Choosing operators to bound an ionization energy: 6 electrons in 5 orbitals of carbonyl ylide with the three bonds at C3 each 32° out of plane

Carbonyl ylide (C₂H₄O, SMILES C=[O+][CH2-], with its heavy atoms numbered from the left), with the three bonds at C3 each 32° out of plane. Bond lengths in Å: C1–O 1.29; O–C3 1.28; C3–H7 1.07. We keep 6 electrons in 5 localized RHF/cc-pVDZ orbitals, and freeze the other 18. Filled in the mean field: 1 = σ(C3–H7), 2 = π(C1–O), 3 = p(C1) + sp(C3). Empty: 4 = π*(C1–O–C3), 5 = σ*(C3–H7).

Let a_p and b_p remove an up and a down electron from orbital p, and E_pq = a_p†a_q + b_p†b_q. Then H = Σ h_pq E_pq + ½ Σ (pq|rs) (E_pq E_rs − δ_qr E_ps) is defined by these rounded integrals, with h_pq = h_qp and (pq|rs) = (qp|rs) = (rs|pq). Any others are set to zero. That can drop small repulsion integrals. With that and the rounding, this H is only a model of the active space. Energies are in millihartree.
h11 = −2627, h22 = −2371, h33 = −2229, h44 = −1861, h55 = −1786, h12 = −116, h13 = −138, h14 = −76, h15 = −214, h23 = 214, h24 = 276, h25 = −23, h34 = 163, h35 = −61, h45 = −10
(11|11) = 676, (11|22) = 287, (11|33) = 394, (11|44) = 290, (11|55) = 623, (22|22) = 586, (22|33) = 310, (22|44) = 486, (22|55) = 280, (33|33) = 510, (33|44) = 341, (33|55) = 415, (44|44) = 471, (44|55) = 289, (55|55) = 627
(12|12) = 6, (13|13) = 27, (14|14) = 16, (15|15) = 150, (23|23) = 26, (24|24) = 135, (25|25) = 2, (34|34) = 93, (35|35) = 29, (45|45) = 10
(11|12) = 29, (11|13) = 45, (11|14) = 56, (11|15) = −8, (11|23) = −37, (11|24) = −41, (11|25) = 5, (11|34) = −68, (11|35) = 39, (11|45) = −5, (22|13) = −20, (22|14) = −18, (22|15) = 29, (22|23) = −23, (22|24) = −115, (22|25) = −4, (22|34) = 66, (22|35) = −8, (22|45) = 8, (33|12) = 12, (33|13) = 24, (33|14) = 10, (33|15) = 94, (33|23) = −34, (33|24) = −23, (33|25) = 9, (33|34) = −109, (33|35) = 8, (33|45) = 13, (44|12) = −6, (44|13) = −15, (44|14) = −20, (44|15) = 42, (44|23) = 2, (44|24) = −31, (44|25) = −3, (44|34) = 50, (44|35) = −6, (44|45) = 7, (55|12) = 27, (55|13) = 38, (55|14) = 51, (55|23) = −40, (55|24) = −41, (55|25) = 7, (55|34) = −84, (55|35) = 31
(12|14) = 7, (12|23) = −10, (12|24) = −17, (12|34) = −12, (12|45) = 2, (13|15) = 11, (13|23) = −4, (13|24) = −5, (13|34) = −19, (13|35) = 24, (13|45) = −8, (14|15) = −6, (14|23) = −10, (14|24) = −11, (14|25) = 2, (14|34) = −19, (14|35) = −2, (14|45) = 4, (15|23) = −9, (15|24) = −3, (15|25) = 7, (15|34) = −33, (15|35) = 5, (15|45) = 22, (23|24) = 49, (23|25) = −2, (23|34) = 27, (23|45) = −4, (24|34) = 18, (24|35) = −3, (24|45) = −5, (25|34) = −7, (25|35) = −2, (25|45) = 2, (34|35) = −5, (34|45) = −7, (35|45) = −11

Let E₁ be the lowest energy of this finite-basis H for 6 electrons with total spin 0 (sector 1), and E₂ that for 5 electrons with total spin 1/2 (sector 2), in the same orbitals. To bound E₂ − E₁ we need both energies from both sides. ⟨H⟩ is linear in the moments γ_pq = ⟨E_pq⟩ and Γ(pq|rs) = ⟨E_pq E_rs⟩ − δ_qr γ_ps, the spin-free one- and two-electron reduced density matrices (RDMs). As H is real, we can take the state to be real, with γ_pq = γ_qp and Γ(pq|rs) = Γ(rs|pq) = Γ(qp|sr). Minimizing ⟨H⟩ over all values of the moments that meet a chosen set of necessary conditions is a semidefinite program, and gives a lower bound (the variational 2-RDM method, or bootstrap).

Our operators are the excitations E_pq, the triplet excitations M_pq = √6 b_p†a_q, the singlet pairs S_pq = b_q a_p + b_p a_q, the triplet pairs T_pq = √6 a_q a_p, the hole pairs S† and T†, and c_p = √2 a_p and c†. The square roots only clear fractions. Averaging a state over all directions of its spin leaves γ and Γ unchanged, so we always do so, for trial states too. Then γ and Γ determine the averages of our operators' products. Normal ordering gives
⟨E_pq†E_rs⟩ = δ_pr γ_qs + Γ(qp|rs)
⟨M_pq†M_rs⟩ = 3δ_pr γ_qs − Γ(qp|rs) − 2Γ(qs|rp)
⟨S_pq†S_rs⟩ = Γ(pr|qs) + Γ(ps|qr)
⟨T_pq†T_rs⟩ = Γ(pr|qs) − Γ(ps|qr)
For holes, add 2δ_pq w_rs + 2δ_rs w_pq − δ_ps w_rq − δ_rq w_ps to each Γ(pq|rs), where w = δ − γ.

The N-representability conditions that we impose are:
- Sum rules, two for the number of electrons and one for the total spin: in sector 1, Σ γ_pp = 6, Σ_r Γ(pq|rr) = 5γ_pq and Σ_r Γ(pr|rq) = −γ_pq, and in sector 2, Σ γ_pp = 5, Σ_r Γ(pq|rr) = 4γ_pq and Σ Γ(pq|qp) = −4.
- Box bounds: 0 ≤ γ_pp ≤ 2, 0 ≤ Γ(pp|qq) ≤ 4, and any other γ is within ±1 and Γ within ±2.
- ⟨A†A⟩ ≥ 0 for each single operator A above.
- The square O†O has ⟨O†O⟩ ≥ 0 for every real combination O of the operators in a chosen basis, so that their moment matrix ⟨A†B⟩ is positive semidefinite. It has a block for each type of operator, and the constant 1 counts as type E. Complete blocks give the P (S, T), Q (S†, T†) and G (E, M) conditions.

This H is small enough to diagonalize, so we do that first. To make a trial state for each sector, we take the main kets of its exact lowest state, and optimize and round their amplitudes. Each trial state, which we don't normalize, gives an upper bound. In its kets, pq creates the singlet pair a_p†b_q† + a_q†b_p†, pp creates a_p†b_p†, and a lone p creates a_p†.
ψ₁ = 200|11 22 33⟩ − 31|11 22 44⟩ − 31|11 33 44⟩ − 17|22 33 55⟩ + 16|11 23 44⟩ − 10|13 22 44⟩ + 8|11 22 34⟩ − 7|12 33 44⟩ + 4|15 22 34⟩ − 4|22 33 44⟩ − 3|11 22 55⟩ + 3|22 44 55⟩ + 3|33 44 55⟩ + 2|11 24 33⟩ − 2|15 22 44⟩ − |11 23 45⟩ + |22 33 45⟩ − |22 34 55⟩ − |23 44 55⟩
Its energy is U₁ ≈ −8893.277, and its correlation energy, counted from its first ket, is 57. The orbitals hold 1.98, 1.94, 1.93, 0.13 and 0.02 electrons.

ψ₂ = 100|11 22 3⟩ − 32|22 33 1⟩ + 25|11 33 2⟩ − 20|11 22 4⟩ − 14|11 44 3⟩ + 8|15 22 3⟩ − 8|22 55 3⟩ + 6|11 34 2⟩ + 5|11 33 4⟩ − 5|13 22 4⟩ + 4|33 44 1⟩ − 2|14 33 2⟩ − 2|22 33 4⟩ − 2|22 34 1⟩ + 2|22 35 1⟩ + 2|22 55 4⟩ − 2|33 55 2⟩ − |11 22 5⟩ − |12 44 3⟩ + |15 33 2⟩ + |15 34 2⟩ − |15 44 3⟩ − |22 34 5⟩ + |22 44 1⟩ + |44 55 3⟩
Its energy is U₂ ≈ −8597.634, and its correlation energy, counted from the determinant of its most occupied natural orbitals, is 42. The orbitals hold 1.89, 1.90, 1.10, 0.08 and 0.02 electrons, each rounded separately. We also solve each sector with complete blocks beforehand, and use those bounds and the exact energies to decide when to stop.

Each sector's gap is its U minus its lower bound, a gain is a rise of that bound, and the window on E₂ − E₁ is the sum of the two gaps. We use one basis for both sectors. We start with the operators that come nearest to annihilating ψ₁:
Block E: all but the constant, E11, E22, E33, E41, E42, E43, E51, E52 and E53
Block M: all but M41, M42, M43, M51, M52 and M53
Block S: all but S11, S12, S13, S22, S23 and S33
Block S†: all but S44†, S45† and S55†
Block T: all but T12, T13 and T23
Block T†: all but T45†
Block c: c4, c5
Block c†: c1†, c2†, c3†
The bounds are then −10184 and −9970.

At each step we look for single operators or groups of up to three that would rule out either sector's minimizer, and shortlist them by cheap estimates that use the trial states. We try each candidate by solving both sectors again, and keep the one that narrows the window most per operator. Those that we show or work through are picked afterwards: the winner, the best for each sector alone, and a sample that favours the better ones. We give each with the lowest eigenvalue that its block would have at each sector's minimizer. It can gain only where that is negative. Choices are made before rounding, and ties or very near ties are broken arbitrarily. Gains, losses and computed bounds follow from the rounded gaps, so a very small gain or loss shows as zero. Moments, matrix entries, weights and other diagnostics are each rounded from unrounded values, so they can disagree in the last digits, or show as zero when small. Numbers are computed in floating point unless they are called proved. Proved bounds are rounded outwards, and their differences come from the printed numbers. By the minimizer we mean the optimal moments, taken near their analytic centre if they aren't unique.

The dual solution is a certificate: it writes ⟨H⟩ as the bound plus nonnegative terms, such as weighted squares. A term's slack is its value in ψ, so the slacks add up to the gap and show where the bound, or ψ, falls short. In a tight certificate, an operator's square can therefore have a large weight only if the operator nearly annihilates ψ. A certificate's split into squares isn't unique, so squares that we quote in different places can come from different splits.

Step 1. The gaps are 1291 and 1372. We try 17 candidates, and show 7.
Sector 1. Slack in each block or other part of the certificate, leaving out any that rounds to zero: box bounds 1244, single operators 13, E 5, M 8, S 4, S† 13, T 1, T† 2, c† 1.
Sector 1. Terms with most slack, taking at most one from each block: 150(2 + Γ(15|15)) has 275; 135(2 + Γ(24|24)) has 231.
The minimizer in sector 1 has Γ(14|15) = 2 (0.01 in ψ₁; coefficient −12 in ⟨H⟩, counting every term with this moment) and Γ(14|35) = 2 (−0.04 in ψ₁; coefficient −4 in ⟨H⟩). For A = S45†, B = S11† and C = S13†,
⟨A†A⟩ = 2 − γ44 − γ55 + Γ(44|55) + Γ(45|54) = 2
⟨A†B⟩ = 2Γ(14|15) = 4, ⟨B†B⟩ = 4 − 4γ11 + 2Γ(11|11) = 0
⟨A†C⟩ = Γ(14|35) + Γ(15|34) = 4, ⟨B†C⟩ = −2γ13 + 2Γ(11|13) = 0, ⟨C†C⟩ = 2 − γ11 − γ33 + Γ(11|33) + Γ(13|31) = 0
So O = A − 0.8B − 0.8C has ⟨O†O⟩ = −11, against 1.8 in ψ₁.
add | eigenvalue in sector 1 | in sector 2 | gain in sector 1 | in sector 2
E43 | −4.2 | −4.5 | 465 | 480
M43 | −13 | −13 | 363 | 357
M51 | −11 | −11 | 370 | 372
S11 | −5.2 | −5.6 | 338 | 351
S33 | −5.5 | −6.9 | 245 | 259
S44† | −8.4 | −8.6 | 641 | 620
S45† | −7.2 | −7.2 | 90 | 90
We keep S44†, which puts a singlet pair into π*(C1–O–C3). To see why S22† and S44† go together, note that S22†|11 33 44⟩ = S44†|11 22 33⟩. These kets have amplitudes −31 and 200 in ψ₁, so they cancel in S22† + 0.15 S44†. Its square averages to 0.00013 in ψ₁, against 0.090 for S22† alone. The new certificate in sector 1 has S44† in the square of S22† + 0.69 S33† + 0.32 S44† − 0.28 S13† + …, with weight 106, and its cross terms with S44† supply all of the coefficient 135 of Γ(24|24) in ⟨H⟩.

Step 2. The gaps are 650 and 752. We try 18 candidates, and show 7.
The minimizer in sector 1 has Γ(15|35) = −2 (0.00 in ψ₁; coefficient 10 in ⟨H⟩), Γ(15|15) = −2 (−0.17 in ψ₁; coefficient 150 in ⟨H⟩), γ11 = 1.99, γ55 = 0.00, Γ(15|51) = 0.00, Γ(15|53) = 0.00 and Γ(35|53) = 0.00. For O = E15 + E35 + E51,
⟨O†O⟩ = [γ55 + Γ(15|51)] + [γ55 + Γ(35|53)] + [γ11 + Γ(15|51)] + 2Γ(15|53) + 2Γ(15|15) + 2Γ(15|35) = 0.00 + 0.00 + 1.99 + 0.00 − 4.00 − 4.00 = −6.01, against 1.7 in ψ₁.
add | eigenvalue 1 | eigenvalue 2 | gain 1 | gain 2
E51 | −4.1 | −4.0 | 464 | 459
E52 | −3.7 | −3.7 | 72 | 79
M52 | −10 | −10 | 64 | 73
M53 | −12 | −13 | 216 | 221
S11 | −4.0 | −4.3 | 293 | 312
S11, S33 | −6.3 | −7.2 | 370 | 403
S45† | −7.2 | −7.2 | 86 | 87
We keep E51, which moves an electron from σ(C3–H7) to σ*(C3–H7).

Step 3. The gaps are 185.8 and 292.5. We try 14 candidates, and show 7.
Sector 2. Slack by part: box bounds 146, E 57, M 11, S 6, S† 62, T 2, T† 9.
Sector 2. Terms with most slack: 29(2 + Γ(35|35)) has 58; the square of S22† + 0.94 S33† + 0.81 S44† − 0.46 S13† + … with weight 32 has 54; the square of E15 − 0.54 E34 + 0.47 E51 − 0.36 E55 + … with weight 149 has 46.
Sector 2. The off-diagonal moments that lower the minimizer's energy most, relative to ψ₂, are γ15 = 0.37 (0.11 in ψ₂; coefficient −428 in ⟨H⟩), γ24 = −0.15 (−0.04 in ψ₂; coefficient 552 in ⟨H⟩) and Γ(35|35) = −2 (0.00 in ψ₂; coefficient 29 in ⟨H⟩).
The minimizer in sector 1 has Γ(25|35) = 2 (0.00 in ψ₁; coefficient −4 in ⟨H⟩) and Γ(25|25) = −2 (0.00 in ψ₁; coefficient 2 in ⟨H⟩). For A = M25, B = M35 and C = M52,
⟨A†A⟩ = 3γ55 − 2Γ(22|55) − Γ(25|52) = 0.01
⟨A†B⟩ = −2Γ(23|55) − Γ(25|53) = 0.00, ⟨B†B⟩ = 3γ55 − 2Γ(33|55) − Γ(35|53) = 0.03
⟨A†C⟩ = −3Γ(25|25) = 6, ⟨B†C⟩ = −3Γ(25|35) = −6, ⟨C†C⟩ = 3γ22 − 2Γ(22|55) − Γ(25|52) = 5.70
So O = A − B − C has ⟨O†O⟩ = −18, against 5.8 in ψ₁.
add | eigenvalue 1 | eigenvalue 2 | gain 1 | gain 2
E41 | −2.1 | −2.2 | 17.1 | 21.3
E53 | −3.6 | −4.0 | 101.5 | 98.0
M42 | −4.9 | −5.1 | 44.6 | 44.9
M43 | −7.5 | −8.5 | 46.5 | 57.9
M52 | −7.9 | −8.3 | 32.3 | 35.5
M53 | −10 | −11 | 126.3 | 130.3
S55† | −5.2 | −5.4 | 76.6 | 90.3
We keep M53, which moves an electron from p(C1) + sp(C3) to σ*(C3–H7) and flips its spin. The new certificate in sector 2 has M53 in the square of M35 − 0.86 M13 − 0.72 M24 − 0.46 M53 + …, with weight 11, and its cross terms with M53 supply all of the coefficient 29 of Γ(35|35) in ⟨H⟩.

Step 4. The gaps are 59.5 and 162.2. We try 20 candidates, and show 7.
The minimizer in sector 1 has Γ(14|25) = −2 (0.00 in ψ₁; coefficient 4 in ⟨H⟩), γ11 = 1.96, γ44 = 0.23, Γ(11|55) = 0.03, Γ(15|24) = 0.32, Γ(15|51) = 0.02, Γ(22|44) = 0.28 and Γ(24|42) = −0.14. For O = M24 − 0.5 M51,
⟨O†O⟩ = [3γ44 − 2Γ(22|44) − Γ(24|42)] + 0.25[3γ11 − 2Γ(11|55) − Γ(15|51)] + [2Γ(14|25) + Γ(15|24)] = 0.27 + 1.45 − 3.68 = −1.96, against 1.7 in ψ₁.
add | eigenvalue 1 | eigenvalue 2 | gain 1 | gain 2
E41 | −1.6 | −1.7 | 16.2 | 20.2
E43 | −1.0 | −1.2 | 17.9 | 46.5
M42 | −2.1 | −2.2 | 13.3 | 11.0
M51 | −2.1 | −2.5 | 20.4 | 26.9
S22 | −2.6 | −2.8 | 3.9 | 10.8
S33 | −0.14 | −0.74 | 3.5 | 17.7
T45† | −2.6 | −2.7 | 16.9 | 24.6
We keep E43, which moves an electron from p(C1) + sp(C3) to π*(C1–O–C3).

Step 5. The gaps are 41.6 and 115.7. We try 17 candidates, and show 9.
The minimizer in sector 1 has Γ(25|25) = −2 (0.00 in ψ₁; coefficient 2 in ⟨H⟩), γ22 = 1.93, γ55 = 0.06, Γ(22|22) = 1.92 and Γ(55|55) = 0.01. For O = S22† + 0.6 S55†,
⟨O†O⟩ = [4 − 4γ22 + 2Γ(22|22)] + 0.36[4 − 4γ55 + 2Γ(55|55)] + 2.4Γ(25|25) = 0.12 + 1.36 − 4.80 = −3.32, against 1.5 in ψ₁.
add | eigenvalue 1 | eigenvalue 2 | gain 1 | gain 2
E22 | −0.0092 | −0.34 | 0.6 | 27.1
E41 | −1.3 | −1.4 | 8.5 | 12.6
E52 | −2.0 | −2.1 | 11.5 | 12.6
M52 | −4.2 | −4.5 | 11.2 | 10.9
S11 | −0.16 | −0.23 | 7.7 | 19.2
S12 | −1.1 | −1.2 | 6.9 | 7.1
S55† | −2.6 | −2.7 | 18.7 | 24.8
T12 | −0.63 | −0.79 | 5.8 | 6.2
T45† | −0.81 | −0.93 | 9.6 | 10.0
We keep S55†, which puts a singlet pair into σ*(C3–H7). The new certificate in sector 2 has S55† in the square of S11† + 0.56 S15† + 0.34 S13† + 0.23 S55† + …, with weight 86, and its cross terms with S55† supply 80 of the coefficient 150 of Γ(15|15) in ⟨H⟩.

Step 6. The gaps are 22.85 and 90.9. We try 16 candidates, and show 11.
Sector 1. Slack by part: box bounds 8.0, E 4.2, M 6.6, S 0.7, S† 2.9, T† 0.5.
Sector 1. Terms with most slack: 4.0(2 + Γ(14|25)) has 8; the square of M24 + 0.7 M45 + 0.55 M14 − 0.45 M34 + … with weight 17 has 3.3; the square of E15 − 0.28 E14 − 0.2 E13 − 0.2 E24 + … with weight 193 has 2.5.
The minimizer in sector 1 has Γ(14|25) = −2 (0.00 in ψ₁; coefficient 4 in ⟨H⟩). For A = S12† and B = S45†,
⟨A†A⟩ = 2 − γ11 − γ22 + Γ(11|22) + Γ(12|21) = 0.00
⟨A†B⟩ = Γ(14|25) + Γ(15|24) = −1.82, ⟨B†B⟩ = 2 − γ44 − γ55 + Γ(44|55) + Γ(45|54) = 1.87
So O = A + 0.6B has ⟨O†O⟩ = −1.5, against 0.67 in ψ₁.
add | eigenvalue 1 | eigenvalue 2 | gain 1 | gain 2
E22 | −0.0050 | −0.17 | 0.18 | 16.9
E41 | −1.3 | −1.4 | 8.50 | 11.5
E53 | −0.35 | −0.41 | 2.85 | 3.8
M41 | −0.47 | −0.58 | 5.75 | 6.4
M43 | −0.69 | −0.90 | 4.01 | 3.2
M51 | −1.9 | −2.0 | 7.66 | 10.3
S12 | −1.1 | −1.2 | 6.78 | 6.8
S33 | −0.0040 | −0.26 | 0.13 | 4.6
S45† | −1.3 | −1.3 | 11.30 | 9.2
T12 | −0.71 | −0.75 | 6.75 | 5.6
T45† | −0.90 | −0.88 | 10.49 | 8.9
We keep S45†, which puts a singlet pair into π*(C1–O–C3) and σ*(C3–H7).

Step 7. The gaps are 11.55 and 81.7. We try 25 candidates, and show 9.
Sector 2. Slack by part: E 38, M 6, S 1, S† 30, T 1, T† 6.
Sector 2. Terms with most slack: the square of E34 + 0.71 E44 − 0.64 E55 − 0.57 E15 + … with weight 67 has 29; the square of S22† + 0.37 S44† + 0.28 S11† + 0.23 S33† + … with weight 83 has 19.
Sector 2. Off the diagonal, the energy is lowered most by γ23 = −0.30 (−0.19 in ψ₂; coefficient 428 in ⟨H⟩), γ24 = −0.10 (−0.04 in ψ₂; coefficient 552 in ⟨H⟩) and γ15 = 0.19 (0.11 in ψ₂; coefficient −428 in ⟨H⟩).
The minimizer in sector 2 has Γ(24|34) = −0.222 (0.03 in ψ₂; coefficient 36 in ⟨H⟩), Γ(22|33) = 1.88, Γ(23|32) = −0.90, Γ(24|35) = 0.17, Γ(25|34) = 0.01, Γ(44|44) = 0.057, Γ(44|45) = 0.003, Γ(44|55) = 0.12 and Γ(45|54) = −0.07. For O = S44 − 0.6 S45 + 0.5 S23,
⟨O†O⟩ = 2Γ(44|44) + 0.36[Γ(44|55) + Γ(45|54)] + 0.25[Γ(22|33) + Γ(23|32)] − 2.4Γ(44|45) + 2Γ(24|34) − 0.6[Γ(24|35) + Γ(25|34)] = 0.114 + 0.018 + 0.245 − 0.007 − 0.444 − 0.108 = −0.182, against 0.39 in ψ₂.
add | eigenvalue 1 | eigenvalue 2 | gain 1 | gain 2
1 | −0.0015 | −0.10 | 0.09 | 7.6
E22 | −0.00083 | −0.18 | 0.05 | 17.5
E42 | −0.072 | −0.19 | 1.72 | 13.2
M42, M51 | −0.12 | −0.29 | 1.27 | 3.4
M51 | −0.032 | −0.13 | 0.41 | 2.8
S11 | −0.044 | −0.14 | 1.41 | 9.8
S23 | −0.00025 | −0.18 | 0.00 | 5.9
T12 | −0.017 | −0.0075 | 0.09 | 0.1
T45† | −0.053 | −0.085 | 1.08 | 1.2
We keep E22, which counts the electrons in π(C1–O).

Step 8. The gaps are 11.50 and 64.2. We try 25 candidates, and show 10.
The minimizer in sector 2 has Γ(15|15) = −0.26 (−0.14 in ψ₂; coefficient 150 in ⟨H⟩), Γ(55|55) = 0.001 (0.012 in ψ₂) and Γ(11|11) = 1.73. For O = S55 + 0.1 S11,
⟨O†O⟩ = 2Γ(55|55) + 0.02Γ(11|11) + 0.4Γ(15|15) = 0.002 + 0.035 − 0.104 = −0.067, against 0.0017 in ψ₂.
add | eigenvalue 1 | eigenvalue 2 | gain 1 | gain 2
1 | −0.0078 | −0.072 | 2.24 | 16.6
E11 | −0.025 | −0.12 | 3.81 | 15.4
E33 | −0.0070 | −0.19 | 0.45 | 13.8
E42 | −0.071 | −0.19 | 1.71 | 13.6
E53 | −0.0032 | −0.027 | 0.25 | 1.5
M51 | −0.032 | −0.084 | 0.38 | 1.1
S11 | −0.044 | −0.10 | 1.47 | 6.1
S13, S23, S33 | −0.0062 | −0.74 | 0.10 | 21.4
S22 | −0.0051 | −0.18 | 0.11 | 5.0
S22, S23, S33 | −0.041 | −0.76 | 1.23 | 31.5
We keep E11, which counts the electrons in σ(C3–H7). Note that E11|11 22 3⟩ = E22|11 22 3⟩. So this ket of ψ₂ is annihilated by E11 − E22. Its square averages to 0.24 in ψ₂, against 3.7 for E11 alone. The new certificate in sector 2 has E11 in the square of E55 − 0.84 E44 − 0.72 E22 + 0.61 E11 − 0.59 E34 − 0.32 E43 + …, with weight 81, and its cross terms with E11 supply −90 of the coefficient −136 of Γ(11|34) in ⟨H⟩.

Step 9. The gaps are 7.69 and 48.8. We try 23 candidates, and show 10.
Sector 1. Slack by part: E 3.9, M 1.2, S 0.1, S† 2.2, T† 0.3.
Sector 1. Off the diagonal, the energy is lowered most by γ14 = 0.035 (0.004 in ψ₁; coefficient −152 in ⟨H⟩), Γ(15|15) = −0.198 (−0.168 in ψ₁; coefficient 150 in ⟨H⟩), Γ(11|35) = −0.04 (0.00 in ψ₁; coefficient 78 in ⟨H⟩) and Γ(24|24) = −0.311 (−0.289 in ψ₁; coefficient 135 in ⟨H⟩).
The minimizer in sector 2 has Γ(24|24) = −0.41 (−0.25 in ψ₂; coefficient 135 in ⟨H⟩), Γ(24|34) = −0.15 (0.03 in ψ₂; coefficient 36 in ⟨H⟩), Γ(24|42) = −0.093 (−0.04 in ψ₂; coefficient 135 in ⟨H⟩), γ22 = 1.80, γ23 = −0.31, γ33 = 1.15, γ44 = 0.160, Γ(24|43) = 0.03 and Γ(34|43) = −0.04. For O = E24 + 0.3 E42 + 0.2 E43,
⟨O†O⟩ = [γ44 + Γ(24|42)] + 0.09[γ22 + Γ(24|42)] + 0.04[γ33 + Γ(34|43)] + 0.6Γ(24|24) + 0.4Γ(24|34) + 0.12[γ23 + Γ(24|43)] = 0.067 + 0.154 + 0.044 − 0.246 − 0.060 − 0.034 = −0.075, against 0.094 in ψ₂.
add | eigenvalue 1 | eigenvalue 2 | gain 1 | gain 2
E41 | −0.049 | −0.081 | 1.82 | 6.9
E42 | −0.075 | −0.14 | 1.73 | 13.0
E52 | −0.037 | −0.038 | 0.77 | 0.8
M42 | −0.035 | −0.15 | 0.40 | 4.2
M51 | −0.028 | −0.073 | 0.83 | 1.2
S13, S23, S33 | −0.0064 | −0.67 | 0.06 | 17.9
S13, S33 | −0.0044 | −0.48 | 0.04 | 13.0
S22, S23, S33 | −0.0094 | −0.65 | 0.06 | 24.7
T12 | −0.021 | −0.0020 | 0.12 | 0.0
T45† | −0.054 | −0.026 | 1.02 | 0.3
We keep E42, which moves an electron from π(C1–O) to π*(C1–O–C3). Note that E24|11 44 3⟩ = E42|11 22 3⟩. These kets have amplitudes −14 and 100 in ψ₂, so they cancel in E24 + 0.14 E42. Its square averages to 0.0073 in ψ₂, against 0.040 for E24 alone.

Step 10. The gaps are 5.96 and 35.8. We try 24 candidates, and show 9.
Sector 1. Terms with most slack: the square of E15 − 0.6 E55 + 0.36 E23 − 0.34 E11 + … with weight 171 has 1.3; the square of S11† + 0.87 S33† + 0.56 S14† − 0.51 S13† + … with weight 41 has 1.0.
Sector 2. Terms with most slack: the square of E34 + 0.76 E24 + 0.66 E44 + 0.61 E22 + … with weight 67 has 13; the square of S22† − 0.94 S24† + 0.74 S11† + 0.74 S33† + … with weight 36 has 4.3.
Sector 2. Off the diagonal, the energy is lowered most by Γ(33|34) = 0.16 (0.03 in ψ₂; coefficient −218 in ⟨H⟩), Γ(11|34) = −0.05 (−0.26 in ψ₂; coefficient −136 in ⟨H⟩) and γ23 = −0.26 (−0.19 in ψ₂; coefficient 428 in ⟨H⟩).
The minimizer in sector 2 has Γ(15|15) = −0.23 (−0.14 in ψ₂; coefficient 150 in ⟨H⟩). For A = M15, B = M55, C = M51 and D = M53,
⟨A†A⟩ = 3γ55 − 2Γ(11|55) − Γ(15|51) = 0.096
⟨A†B⟩ = −3Γ(15|55) = 0.012, ⟨B†B⟩ = 3γ55 − 3Γ(55|55) = 0.071
⟨A†C⟩ = −3Γ(15|15) = 0.695, ⟨B†C⟩ = 3γ15 − 3Γ(15|55) = 0.354, ⟨C†C⟩ = 3γ11 − 2Γ(11|55) − Γ(15|51) = 5.53
⟨A†D⟩ = −3Γ(15|35) = −0.032, ⟨B†D⟩ = 3γ35 − 3Γ(35|55) = −0.07, ⟨C†D⟩ = 3γ13 − 2Γ(13|55) − Γ(15|53) = 0.88, ⟨D†D⟩ = 3γ33 − 2Γ(33|55) − Γ(35|53) = 3.28
So O = A + 0.6B − 0.2C + 0.1D has ⟨O†O⟩ = −0.023, against 0.062 in ψ₂.
add | eigenvalue 1 | eigenvalue 2 | gain 1 | gain 2
1 | −0.0025 | −0.024 | 0.70 | 9.8
E33 | −0.0076 | −0.12 | 0.70 | 9.8
E41 | −0.010 | −0.063 | 1.09 | 7.1
M41, M42, M43 | −0.024 | −0.30 | 0.82 | 8.7
M42, M43 | −0.011 | −0.23 | 0.21 | 7.2
M51 | −0.017 | −0.082 | 0.72 | 1.9
S11 | −0.022 | −0.051 | 1.06 | 3.1
S11, S22, S33 | −0.048 | −0.40 | 1.69 | 15.9
S23 | −0.00040 | −0.019 | 0.00 | 0.4
We keep the constant.

Step 11. The gaps are 5.26 and 25.99. We try 23 candidates, and show 7.
Sector 2. Terms with most slack: the square of E22 + 0.87 E34 + 0.86 E44 − 1.68 + … with weight 109 has 8; the square of S11† + 0.72 S22† − 0.72 S24† + 0.35 S15† + … with weight 45 has 2.7; the square of M22 − 0.31 M32 + 0.28 M34 + 0.16 M11 + … with weight 35 has 2.5.
The minimizer in sector 1 has Γ(15|15) = −0.198 (−0.168 in ψ₁; coefficient 150 in ⟨H⟩) and Γ(11|55) = 0.008 (0.003 in ψ₁). For A = M15, B = M51 and C = M42,
⟨A†A⟩ = 3γ55 − 2Γ(11|55) − Γ(15|51) = 0.053
⟨A†B⟩ = −3Γ(15|15) = 0.593, ⟨B†B⟩ = 3γ11 − 2Γ(11|55) − Γ(15|51) = 5.90
⟨A†C⟩ = −2Γ(14|25) − Γ(15|24) = 0.10, ⟨B†C⟩ = −2Γ(12|45) − Γ(15|42) = 0.01, ⟨C†C⟩ = 3γ22 − 2Γ(22|44) − Γ(24|42) = 5.57
So O = A − 0.1B − 0.02C has ⟨O†O⟩ = −0.0083, against 0.0040 in ψ₁.
add | eigenvalue 1 | eigenvalue 2 | gain 1 | gain 2
E41 | −0.010 | −0.057 | 1.25 | 7.51
E53 | −0.0044 | −0.022 | 0.34 | 1.46
M42 | −0.0072 | −0.093 | 0.11 | 3.70
M42, M51 | −0.029 | −0.15 | 0.61 | 4.86
S11, S22, S33 | −0.045 | −0.28 | 1.13 | 9.40
S12 | −0.0010 | −0.025 | 0.00 | 0.29
S33 | −0.0094 | −0.21 | 0.03 | 3.95
We keep E41, which moves an electron from σ(C3–H7) to π*(C1–O–C3).

Step 12. The gaps are 4.01 and 18.48. We try 21 candidates, and show 8.
Sector 2. Terms with most slack: the square of E22 + 0.93 E34 + 0.88 E44 − 1.76 + … with weight 108 has 5.3; the square of M22 + 0.36 M34 − 0.32 M35 − 0.26 M32 + … with weight 36 has 2.6.
The minimizer in sector 2 has Γ(24|24) = −0.316 (−0.25 in ψ₂; coefficient 135 in ⟨H⟩), Γ(22|44) = 0.100 (0.078 in ψ₂), γ22 = 1.86, γ33 = 1.13, γ44 = 0.098, Γ(23|34) = −0.15, Γ(24|33) = −0.03, Γ(24|42) = −0.035 and Γ(33|33) = 0.33. For O = M24 − 0.2 M42 − 0.1 M33,
⟨O†O⟩ = [3γ44 − 2Γ(22|44) − Γ(24|42)] + 0.04[3γ22 − 2Γ(22|44) − Γ(24|42)] + 0.01[3γ33 − 3Γ(33|33)] + 1.2Γ(24|24) + 0.16[2Γ(23|34) + Γ(24|33)] = 0.129 + 0.217 + 0.024 − 0.379 − 0.053 = −0.062, against 0.046 in ψ₂.
add | eigenvalue 1 | eigenvalue 2 | gain 1 | gain 2
E53 | −0.0057 | −0.018 | 0.39 | 1.26
M42 | −0.0052 | −0.081 | 0.04 | 3.30
M51 | −0.020 | −0.047 | 0.91 | 1.61
S11 | −0.027 | −0.027 | 0.79 | 1.16
S11, S33 | −0.047 | −0.17 | 1.59 | 4.49
S22, S23, S33 | −0.032 | −0.24 | 0.20 | 6.77
S33 | −0.016 | −0.15 | 0.12 | 3.19
T45† | −0.00085 | −0.00023 | 0.02 | 0.00
We keep M42, which moves an electron from π(C1–O) to π*(C1–O–C3) and flips its spin. Note that M24|11 44 3⟩ = −M42|11 22 3⟩. These kets have amplitudes −14 and 100 in ψ₂, so they cancel in M24 − 0.14 M42. Its square averages to 0.022 in ψ₂, against 0.12 for M24 alone. The new certificate in sector 2 has M42 in the square of M24 + 0.26 M23 − 0.2 M34 − 0.16 M42 + …, with weight 68, and its cross terms with M42 supply 66 of the coefficient 135 of Γ(24|24) in ⟨H⟩.

Step 13. The gaps are 3.97 and 15.18. We try 20 candidates, and show 7.
The minimizer in sector 2 has Γ(34|34) = −0.16 (−0.01 in ψ₂; coefficient 93 in ⟨H⟩), Γ(33|33) = 0.31 and Γ(44|44) = 0.023. For O = S44 + 0.4 S33,
⟨O†O⟩ = 2Γ(44|44) + 0.32Γ(33|33) + 1.6Γ(34|34) = 0.046 + 0.099 − 0.256 = −0.111, against 0.15 in ψ₂.
add | eigenvalue 1 | eigenvalue 2 | gain 1 | gain 2
E33, E52 | −0.00058 | −0.0013 | 0.04 | 0.03
M51 | −0.026 | −0.044 | 0.96 | 1.56
M52 | −0.00028 | −0.0021 | 0.00 | 0.02
S11 | −0.027 | −0.027 | 0.84 | 1.14
S11, S23, S33 | −0.051 | −0.23 | 1.65 | 4.77
S13 | −0.00082 | −0.0039 | 0.00 | 0.05
S33 | −0.016 | −0.18 | 0.12 | 3.27
We keep S33, which takes a singlet pair from p(C1) + sp(C3).

Step 14. The gaps are 3.85 and 11.91. We try 18 candidates, and show 8.
The minimizer in sector 1 has Γ(35|35) = −0.09 (−0.03 in ψ₁; coefficient 29 in ⟨H⟩), Γ(55|55) = 0.010 (0.015 in ψ₁), Γ(15|15) = −0.189 (−0.168 in ψ₁; coefficient 150 in ⟨H⟩), Γ(11|11) = 1.96, Γ(13|13) = 0.01 and Γ(33|33) = 1.91. For O = S55 + 0.1 S11 + 0.05 S33,
⟨O†O⟩ = 2Γ(55|55) + 0.02Γ(11|11) + 0.005Γ(33|33) + 0.4Γ(15|15) + 0.2Γ(35|35) + 0.02Γ(13|13) = 0.020 + 0.039 + 0.010 − 0.076 − 0.018 + 0.000 = −0.025, against 0.0058 in ψ₁.
add | eigenvalue 1 | eigenvalue 2 | gain 1 | gain 2
E52 | −0.00055 | −0.0011 | 0.04 | 0.03
M41 | −0.0011 | −0.0039 | 0.05 | 0.07
M51 | −0.025 | −0.044 | 0.89 | 1.57
S11 | −0.034 | −0.027 | 1.52 | 1.45
S13, S22 | −0.0068 | −0.094 | 0.06 | 2.08
S13, S22, S23 | −0.019 | −0.16 | 0.12 | 2.91
S22 | −0.0019 | −0.053 | 0.02 | 1.13
T45† | −0.00086 | −0.00037 | 0.02 | 0.00
We keep S11, which takes a singlet pair from σ(C3–H7). Note that S55|22 33 55⟩ = S11|11 22 33⟩. These kets have amplitudes −17 and 200 in ψ₁, so they cancel in S55 + 0.085 S11. Its square averages to 0.00091 in ψ₁, against 0.030 for S55 alone. The new certificate in sector 1 has S11 in the square of S55 − 0.11 S15 − 0.1 S45 + 0.09 S11 + …, with weight 103, and its cross terms with S11 supply 38 of the coefficient 150 of Γ(15|15) in ⟨H⟩.

Step 15. The gaps are 2.330 and 10.46. We try 19 candidates, and show 8.
Sector 2. Slack by part: E 5.0, M 2.3, S 1.6, S† 1.4, T† 0.2.
Sector 2. Terms with most slack: the square of E22 + 0.89 E44 + 0.76 E34 − 1.35 + … with weight 122 has 3.2; the square of M24 + 0.23 M23 − 0.17 M42 − 0.15 M55 + … with weight 75 has 1.5.
The minimizer in sector 2 has Γ(15|15) = −0.168 (−0.144 in ψ₂; coefficient 150 in ⟨H⟩) and Γ(15|25) = −0.04 (−0.01 in ψ₂; coefficient 14 in ⟨H⟩). For A = S55, B = S11 and C = S12,
⟨A†A⟩ = 2Γ(55|55) = 0.0330
⟨A†B⟩ = 2Γ(15|15) = −0.337, ⟨B†B⟩ = 2Γ(11|11) = 3.56
⟨A†C⟩ = 2Γ(15|25) = −0.090, ⟨B†C⟩ = 2Γ(11|12) = 0.19, ⟨C†C⟩ = Γ(11|22) + Γ(12|21) = 1.75
So O = A + 0.1B + 0.04C has ⟨O†O⟩ = −0.0017, against 0.0048 in ψ₂.
add | eigenvalue 1 | eigenvalue 2 | gain 1 | gain 2
M41 | −0.0015 | −0.0048 | 0.048 | 0.10
M43, M51 | −0.037 | −0.035 | 0.307 | 0.82
M51 | −0.015 | −0.018 | 0.187 | 0.37
S12 | 0 | −0.0038 | 0.000 | 0.06
S13 | −0.00064 | −0.058 | 0.016 | 1.52
S13, S23 | −0.00079 | −0.10 | 0.020 | 1.96
S22 | −0.000010 | −0.058 | 0.000 | 1.39
S23 | −0.00026 | −0.014 | 0.006 | 0.05
We keep S13, which takes a singlet pair from σ(C3–H7) and p(C1) + sp(C3). The new certificate in sector 2 has S13 in the square of S24 + 0.74 S34 − 0.61 S44 + 0.28 S13 + …, with weight 24, and its cross terms with S13 supply −16 of the coefficient −38 of Γ(14|34) in ⟨H⟩.

Step 16. The gaps are 2.314 and 8.94. We try 18 candidates, and show 6.
The minimizer in sector 2 has Γ(34|34) = −0.06 (−0.01 in ψ₂; coefficient 93 in ⟨H⟩) and Γ(24|24) = −0.31 (−0.25 in ψ₂; coefficient 135 in ⟨H⟩). For A = S44, B = S33, C = S22 and D = S23,
⟨A†A⟩ = 2Γ(44|44) = 0.103
⟨A†B⟩ = 2Γ(34|34) = −0.129, ⟨B†B⟩ = 2Γ(33|33) = 0.64
⟨A†C⟩ = 2Γ(24|24) = −0.63, ⟨B†C⟩ = 2Γ(23|23) = 0.01, ⟨C†C⟩ = 2Γ(22|22) = 3.56
⟨A†D⟩ = 2Γ(24|34) = 0.00, ⟨B†D⟩ = 2Γ(23|33) = −0.51, ⟨C†D⟩ = 2Γ(22|23) = −0.45, ⟨D†D⟩ = Γ(22|33) + Γ(23|32) = 1.04
So O = A + 0.4B + 0.2C + 0.2D has ⟨O†O⟩ = −0.082, against 0.065 in ψ₂.
add | eigenvalue 1 | eigenvalue 2 | gain 1 | gain 2
M41 | −0.0018 | −0.0075 | 0.054 | 0.17
M41, M43, M51 | −0.041 | −0.023 | 0.382 | 1.07
M43 | −0.015 | −0.016 | 0.078 | 0.32
M51 | −0.014 | −0.015 | 0.173 | 0.29
S12, S22, S23 | −0.0039 | −0.15 | 0.014 | 3.02
S22, S23 | −0.0018 | −0.12 | 0.006 | 1.76
We keep S12, S22 and S23. The new certificate in sector 2 has S22 in the square of S24 + 0.7 S34 + 0.63 S44 + 0.2 S22 + …, with weight 45, and its cross terms with S22 supply 22 of the coefficient 135 of Γ(24|24) in ⟨H⟩.

Step 17. The gaps are 2.300 and 5.92. We try 12 candidates, and show 6.
The minimizer in sector 2 has Γ(13|55) = −0.0018 (0.0008 in ψ₂; coefficient 76 in ⟨H⟩) and Γ(11|35) = −0.017 (−0.005 in ψ₂; coefficient 78 in ⟨H⟩). For A = T15, B = T35 and C = T13,
⟨A†A⟩ = Γ(11|55) − Γ(15|51) = 0.0006
⟨A†B⟩ = Γ(13|55) − Γ(15|53) = −0.0017, ⟨B†B⟩ = Γ(33|55) − Γ(35|53) = 0.042
⟨A†C⟩ = Γ(11|35) − Γ(13|51) = −0.063, ⟨B†C⟩ = Γ(13|35) − Γ(15|33) = −0.23, ⟨C†C⟩ = Γ(11|33) − Γ(13|31) = 3.05
So O = A + 0.2B + 0.04C has ⟨O†O⟩ = −0.0022, against 0.0019 in ψ₂.
add | eigenvalue 1 | eigenvalue 2 | gain 1 | gain 2
E53 | −0.00035 | −0.0018 | 0.025 | 0.02
M41, M43, M51 | −0.041 | −0.017 | 0.378 | 0.69
M43 | −0.014 | −0.0042 | 0.084 | 0.14
M43, M51 | −0.038 | −0.016 | 0.290 | 0.55
M51 | −0.014 | −0.012 | 0.171 | 0.25
T13 | 0.0041 | −0.0024 | 0.000 | 0.11
We keep M51, which moves an electron from σ(C3–H7) to σ*(C3–H7) and flips its spin. The new certificate in sector 2 has M51 in the square of M15 − 0.29 M11 − 0.19 M14 − 0.11 M51 + …, with weight 52, and its cross terms with M51 supply 34 of the coefficient 150 of Γ(15|15) in ⟨H⟩.

With 19 operators added, the gaps are 2.129 and 5.67. We stop here, because little is left to gain in this way. Complete blocks would leave 1.739 and 4.98.

The sum-of-squares certificate for the conditions that we chose, rounded to rational numbers and verified in exact arithmetic, proves E₁ ≥ −8895.406. These are some of its main squares:
weight | operator | slack
446 | E15 − 0.11 E22 − 0.11 E11 + 0.46 + … | 0.26
144 | E55 + 0.98 E11 − 0.57 E34 − 1.58 + … | 0.41
97 | S22† + 0.28 S23† + 0.23 S34† + 0.22 S44† + … | 0.06
89 | S33† − 0.43 S34† + 0.18 S15† − 0.16 S23† + … | 0.15
Since E15 takes an electron from the nearly empty σ*(C3–H7), it nearly annihilates ψ₁, and its square averages to only 0.018 there.

The sum-of-squares certificate for the conditions that we chose, rounded to rational numbers and verified in exact arithmetic, proves E₂ ≥ −8603.31. These are some of its main squares:
weight | operator | slack
384 | E15 − 0.41 E11 − 0.28 E55 + 0.9 + … | 0.6
160 | S24† − 0.3 S34† − 0.27 S22† + 0.12 S23† + … | 0.1
108 | E22 + 0.82 E44 − 0.64 E55 − 0.68 + … | 0.6
99 | M24 − 0.15 M42 − 0.13 M34 − 0.1 M33 + … | 0.9
Since E15 takes an electron from the nearly empty σ*(C3–H7), it nearly annihilates ψ₂, and its square averages to only 0.029 there.

With the trial states, we have proved −8895.41 ≤ E₁ ≤ −8893.27 and −8603.31 ≤ E₂ ≤ −8597.63, and so 289.96 ≤ E₂ − E₁ ≤ 297.78. In particular, sector 1 is the lower. This holds for this rounded H, and is not a bound for the real molecule. Our earlier diagonalization gave E₂ − E₁ ≈ 295.40.